A Delsarte–Yudin test of the tensor product of simplices with 5 and 5 vertices as a ground state of −ln r on S¹⁵

N = 25 classical particles lie on the unit sphere in ℝ¹⁶, and r is the chord between two. The energy E sums −ln r over all 300 pairs, and E₀ is its minimum. The candidate is the tensor products of unit vectors to the vertices of regular simplices of 5 and 5 points.

Bounds are rounded outwards (lower ones down, upper ones up). Unlike other decimals, differences from a bound (also as percentages) use its printed value.

Inner products multiply. Changing a factor contributes −1/4 and −1/4 respectively, in 4 and 4 ways.

With t = x·y = 1 − r²/2, a pair has f(t) = −½ ln(2 − 2t). The zonal polynomials of S¹⁵ are P₁ = t, P₂ = (16t² − 1)/15, P₃ = (6t³ − t)/5, … Decimals are calculated from unrounded values, and then rounded.
t | partners n | f | P₂ | P₃
−1/4 | 8 | −0.458145 | 0 | 1/32
1/16 | 16 | −0.314304 | −1/16 | −25/2048
So E/N = ½ Σ n f = −4.347. The candidate's structure factors S_k = 1 + Σ n P_k are S₁ = 0, S₂ = 0, S₃ = 135/128, so it's a 2-design. Any configuration's S_k are sums of squares, and for h = Σ c_k P_k,
2E/N = 25c₀ − h(1) + Σ n (f − h) + Σ_(k≥1) c_k S_k.
A bound needs h ≤ f and c₁, c₂, … ≥ 0.

Interpolating f at its own −1/4, −1/4, 1/16, 1/16 gives Newton coefficients −0.458145, 0.4, 0.192932, 0.130567, and h = −0.330969 + 0.522308 P₁ + 0.234427 P₂ + 0.108806 P₃. It proves E₀/N ≥ −4.4044, and misses the candidate by (c₃S₃)/2 ≈ 0.0574.

In an ideal 2-design, the 24 partners would have Σt = −1, Σt² = 9/16. Radau quadrature puts them at −1 and the root of 368t + 7, that is at −1, −0.019, with weights 0.55, 23.45. Let h touch f nearby. The divided differences of f at −1, 0, 0 are
order 0: −0.693147, −0.346574, −0.346574
order 1: 0.346574, 0.5
order 2: 0.153426
Newton's products expand as
t + 1 = 1 + P₁
(t + 1)t = 1/16 + P₁ + (15/16) P₂
So h = −0.336984 + 0.5 P₁ + 0.143837 P₂. The slack f − h = (t + 1)t² f⁽³⁾(ξ)/6 is nonnegative, like every derivative of f. Hence E₀/N ≥ (25c₀ − h(1))/2 ≈ (25 × (−0.336984) − 0.306853)/2, and
−4.3658 ≤ E₀/N ≤ −4.3470.

These bounds differ by 0.0188, which is 4.8% of the 0.395 saved over random positions. Of the slack, 82.0% comes from t = −1/4 and 18.0% from t = 1/16. The candidate is not a ground state: numerical descent reaches a verified E/N ≤ −4.3569, which is below the candidate's E/N by 0.00990, or 53% of the gap. So −4.3658 ≤ E₀/N ≤ −4.3569.

Lower degrees give −4.404 (degree 1, contacts at −0.042).